Temple's bound with a proved gap for a 12-site piece of the square lattice in the Hubbard model

The sites, with one orbital each, lie on a square grid:

 1   2   3   4
 5   6   7   8
     9  10
    11  12

The 16 nearest-neighbour bonds are 1–2–3–4, 5–6–7–8, 9–10, 11–12, 1–5, 2–6, 3–7, 4–8, 6–9, 7–10, 9–11 and 10–12. The Hamiltonian is H = −t Σ hᵢⱼ + U Σ nᵢ↑nᵢ↓, where hᵢⱼ = Σσ (c†ᵢσ cⱼσ + h.c.) hops along a bond. Here t = 1 and U = 2, so energies are in units of t.

With five electrons and total spin 1/2, this finite lattice model has 8,580 multiplets, with energies E₀ ≤ E₁ ≤ …. We bound E₀ from both sides, using only products of the Hamiltonian with vectors.

Bounds are rounded outwards: lower ones (including Temple's ρ) down, and upper ones (the mean energies) up. Differences and percentages come from the printed numbers.

Temple's inequality says that a state with mean energy m and variance σ² gives E₀ ≥ m − σ²/(ρ − m), provided that m < ρ ≤ E₁. It follows from ⟨(H − E₀)(H − ρ)⟩ ≥ 0. A Ritz value for E₁ is an upper bound, so it can't serve as ρ. But the repulsion is positive, so no level Eⱼ falls as U grows, and at U = 0 all are known. The one-electron levels are ±2.9278, ±1.9373, ±1.6869, ±0.7314, ±0.4259 and ±0.3355. Listing their occupations from the lowest up, the free doublets begin:

level | occupations | energy
E₀ | 221 | −11.4171
E₁ | 212 | −11.1667
E₂ | 2201 | −10.4616
E₃–E₄ | 2111 | −10.2112
E₅ | 122 | −10.1762

The free E₁ gives ρ = −11.167, but at U = 2 the best trial state has m = −10.639186, which is above it. So start from E₂ ≥ −10.462 and raise U in steps, with the start and the steps planned from the numerical low spectrum up to the final U. Eⱼ ≥ x means that at most j levels lie below x, so finding i of them in a window under x leaves at most j − i below the window, there and at all larger U. Residuals verify each value to 10⁻⁴ (0.03 s in all, without the planning).

U | known | eigenvalues found below that | conclusion
1.7 | E₂ ≥ −10.462 | −10.4744 | E₁ ≥ −10.475

So ρ = −10.475 is valid at U = 2. The trial states are Lanczos vectors grown from the free ground doublet, which has Σ⟨nᵢ↑nᵢ↓⟩ = 2×0.0209 + 2×0.0504 + 2×0.0156 + 2×0.0557 + 2×0.0686 + 2×0.0422 = 0.5068, and so m ≈ −11.4171 + 2×0.5068. The tridiagonal matrix begins with −10.40, −3.35, −2.08, 1.33, 0.12 on its diagonal and 1.20, 2.70, 4.30, 5.28 beside it. Lehmann's bound is Temple's for the vector of the same Krylov space that makes it highest. Widths are shares of the 0.236 that m gains in all.

Lanczos steps | m ≥ E₀ | σ² | ρ − m | Temple | width | Lehmann | width
0 | −10.403 | 1.45 | −0.072 | no bound | – | no bound | –
1 | −10.602 | 0.194 | 0.127 | −12.13 | 647% | −11.98 | 584%
2 | −10.628 | 0.0618 | 0.153 | −11.04 | 175% | −10.93 | 128%
3 | −10.635 | 0.0188 | 0.160 | −10.76 | 53% | −10.718 | 35%
4 | −10.6374 | 0.00759 | 0.1624 | −10.685 | 20% | −10.667 | 13%
6 | −10.63888 | 0.00135 | 0.16388 | −10.6472 | 3.5% | −10.6438 | 2.1%
8 | −10.63913 | 0.000267 | 0.16413 | −10.6408 | 0.71% | −10.64004 | 0.39%
10 | −10.63918 | 0.000035 | 0.16418 | −10.63940 | 0.093% | −10.63932 | 0.059%
12 | −10.639186 | 0.0000045 | 0.164186 | −10.639214 | 0.012% | −10.639205 | 0.0081%

Taking E₀ ≈ −10.639186, after two steps the upper bound is off by 0.011 and Temple's by 0.40. The inequality allows the admixed states to sit at ρ, 0.164 above E₀, while their typical excitation energy σ²/(m − E₀) is 0.0618/0.011 ≈ 5.6. The numerical E₁ ≈ −10.383 in place of ρ would narrow Temple's last bracket by a factor of 1.56. Temple's last bound is −10.639214, and Lehmann's best gives −10.639205 ≤ E₀ ≤ −10.639186. This doublet is nondegenerate, with the next at least 0.164186 higher.